Delsarte–Yudin bounds for 62 axes on ℝP² with the Riesz repulsion 1/r^(3/2)

N = 62 undirected axes in ℝ³ act as classical particles. Two at an angle θ have the distance r = sin θ. The energy E sums 1/r^(3/2) over all 1891 pairs, and E₀ is its minimum.

Bounds are rounded outwards (lower ones down, upper ones up). Gaps come from the printed bounds, and shares of the gap are rounded so that they add up.

With t = cos²θ, a pair has f(t) = 1/(1 − t)^(3/4). The zonal polynomials of ℝP² are P₁ = (3t − 1)/2, P₂ = (35t² − 30t + 3)/8, P₃ = (231t³ − 315t² + 105t − 5)/16, P₄ = (6435t⁴ − 12012t³ + 6930t² − 1260t + 35)/128, P₅ = (46189t⁵ − 109395t⁴ + 90090t³ − 30030t² + 3465t − 63)/256, … By the addition theorem, each structure factor S_k = 1 + (1/31) Σ_pairs P_k(t) is a sum of squares. For h = Σ c_k P_k,
E = 1922 c₀ − 31 h(1) + Σ_pairs (f − h) + 31 Σ_(k≥1) c_k S_k,
so E₀ ≥ 1922 c₀ − 31 h(1) if h ≤ f and c₁, c₂, … ≥ 0.

Where should h touch f? The uniform moments are ⟨t^j⟩ = 1/3, 1/5, 1/7, 1/9, 1/11, 1/13, 1/15, 1/17, 1/19, … If S₁ to S_m vanished, a particle's 61 partners would have Σ t^j = 62⟨t^j⟩ − 1 = 59/3, 57/5, 55/7, 53/9, 51/11, 49/13, 47/15, 45/17, 43/19, … up to j = m. Rule m, the Gauss or Radau quadrature for these sums, puts w partners at each root t of a polynomial. As f's derivatives are nonnegative, its Hermite interpolant there is an h ≤ f. Each has c_k ≥ 0, and proves E₀ ≥ 31 Σ w f. The last column is the rule's own 1 + Σ w P_(m+1)(t), which no real configuration can make negative. All entries are calculated from the unrounded t and w.
m | polynomial | t (w) | f(t) | lower bound | S_(m+1)
1 | 183t − 59 | 0.322 (61) | 1.339 | 2531 | −22
2 | t(295t − 171) | 0 (27.07), 0.580 (33.93) | 1.000, 1.916 | 2853 | −18
3 | 490t² − 405t + 39 | 0.111 (39.68), 0.715 (21.32) | 1.093, 2.565 | 3039 | −15
4 | t(819t² − 875t + 180) | 0 (17.27), 0.278 (29.08), 0.790 (14.65) | 1.000, 1.277, 3.227 | 3151 | −13
5 | 10857t³ − 14175t² + 4515t − 205 | 0.054 (28.32), 0.417 (21.89), 0.834 (10.79) | 1.043, 1.499, 3.850 | 3220.2 | −11
6 | t(17589t³ − 27027t² + 11655t − 1225) | 0 (12.59), 0.156 (23.02), 0.520 (16.96), 0.861 (8.44) | 1.000, 1.135, 1.735, 4.388 | 3259.9 | −8.9
7 | 109395t⁴ − 192192t³ + 103950t² − 17640t + 455 | 0.031 (21.66), 0.257 (18.79), 0.593 (13.53), 0.876 (7.01) | 1.024, 1.249, 1.962, 4.795 | 3280.9 | −6.6
8 | t(158015t⁴ − 308880t³ + 198198t² − 46200t + 2835) | 0 (9.67), 0.094 (18.34), 0.338 (15.5), 0.638 (11.24), 0.884 (6.25) | 1.000, 1.077, 1.363, 2.143, 5.038 | 3289.90 | −3.4
9 | 785213t⁵ − 1640925t⁴ + 1171170t³ − 330330t² + 31185t − 441 | 0.017 (16.12), 0.148 (15.31), 0.382 (13.37), 0.656 (10.19), 0.886 (6.01) | 1.013, 1.128, 1.435, 2.225, 5.114 | 3292.03 | 2.8
At m = 10, the rule has a root outside (0, 1). Rule 9 has S₁₁ = 11, S₁₂ = −6.6, S₁₃ = 0.96, S₁₄ = 0.073, S₁₅ = 0.55.

For an explicit h of degree 4, round the nodes to 0, 0.3, 0.3, 0.8, 0.8 (doubled where h is tangent). Calculated unrounded and shown to 4 decimals, f's divided differences are
order 0: 1, 1.3067, 1.3067, 3.3437, 3.3437
order 1: 1.0223, 1.4, 4.074, 12.5389
order 2: 1.259, 5.3479, 16.9298
order 3: 5.1112, 23.1637
order 4: 22.5656
h = 1 + 1.0223t + 1.259t(t − 0.3) + 5.1112t(t − 0.3)² + 22.5656t(t − 0.3)²(t − 0.8)
= 1 − 0.5201t + 11.0547t² − 26.4807t³ + 22.5656t⁴
= 1.7619 + 2.4778 P₁ + 1.8475 P₂ + 1.0834 P₃ + 0.4489 P₄.
Here f − h = t(t − 0.3)²(t − 0.8)² f⁽⁵⁾(ξ)/120 ≥ 0, h(1) = 7.6195 and E₀ ≥ 3150.

Rule 9 violates S₁₂ ≥ 0. Linear programs go further, with h ≤ f proved in interval arithmetic.
degree | k > 9 held at S_k ≈ 0 | nearest shells t (w) with w ≥ 0.01, uncertified | lower bound | next S_k ≤ −0.002 (k ≤ 28) | seconds
12 | 12 | 0.393 (12.61), 0.658 (10), 0.887 (5.99) | 3292.21 | S₁₃ = −6.3 | 0.06
13 | 12, 13 | 0.421 (10.05), 0.663 (9.61), 0.887 (5.95) | 3292.44 | S₁₄ = −5.7 | 0.08
14 | 12, 13, 14 | 0.486 (5.72), 0.67 (8.82), 0.887 (5.9) | 3292.70 | S₁₅ = −4.9 | 0.07
15 | 12, 13, 14, 15 | 0.555 (4.9), 0.682 (7.33), 0.888 (5.85) | 3292.92 | S₁₆ = −3.7 | 0.07
28 | 12, 13, 14, 15, 16, 17, 20, 23, 24, 25, 26 | 0.609 (6.4), 0.703 (4.61), 0.888 (5.79) | 3293.11 | – | 0.1

The best of 1000 numerical descents has, numerically, the point group D2h, 22 kinds of site and the Delaunay coordinations 5 (×8), 6 (×52), 7 (×2), with t from 0 to 0.908. Its verified energy gives 3293.11 ≤ E₀ ≤ 3294.93. Random positions average 4958, so the correlation energy (the amount that the upper bound saves) is 1663. Relative to the correlation energy, the gap is 46% at degree 1, 27% at 2, 15% at 3, 8.7% at 4, 4.5% at 5, 2.1% at 6, 0.84% at 7, 0.30% at 8, 0.17% at 9, 0.16% at 12, 0.15% at 13, 0.13% at 14, 0.12% at 15 and 0.11% at 28.

Of the remaining gap of 1.82, Σ (f − h) supplies 50.4% (all shares are uncertified, and from unrounded values). Here the trial's pairs are assigned to the relaxed optimum's nearest shell in t, for the first 7 of 11:
r | partners, relaxed | partners, trial | share of gap
0.334 | 5.79 | 5.9 | 47.0%
0.545 | 4.61 | 4.97 | 2.9%
0.625 | 6.40 | 6.55 | 0.5%
0.767 | 6.83 | 4.19 | under 0.1%
0.811 | 3.01 | 6.06 | under 0.1%
0.849 | 5.50 | 5.52 | under 0.1%
0.919 | 6.58 | 4.06 | under 0.1%
The S_k supply 49.6%, with 19.8% from those that the next table leaves out. Forbidding P_k at degree 28 adds the last column to the relative gap. A 0 means zero within the solvers' tolerance.
k | c_k | relaxed S_k | trial S_k | share of gap | loss
1 | 3.19 | 0 | 1.3×10⁻⁵ | 0.1% | 77%
2 | 2.91 | 0 | 4.9×10⁻⁵ | 0.2% | 40%
7 | 0.323 | 0 | 0.0037 | 2.0% | 1.6%
8 | 0.130 | 0 | 0.035 | 7.9% | 0.63%
9 | 0.0328 | 0 | 0.14 | 7.7% | 0.13%
10 | 0 | 5.3 | 5.8 | 0% | 0
11 | 0 | 3.6 | 2.2 | 0% | 0
12 | 0.00918 | 0 | 0.35 | 5.5% | 0.040%
13 | 0.0149 | 0 | 0.25 | 6.4% | 0.033%

No slack term can exceed the gap, so a ground state has every r ≥ 0.19 (by interval bounds on the last f − h; the trial's least is 0.303) and S₁ ≤ 1.82/(31c₁) ≤ 0.019.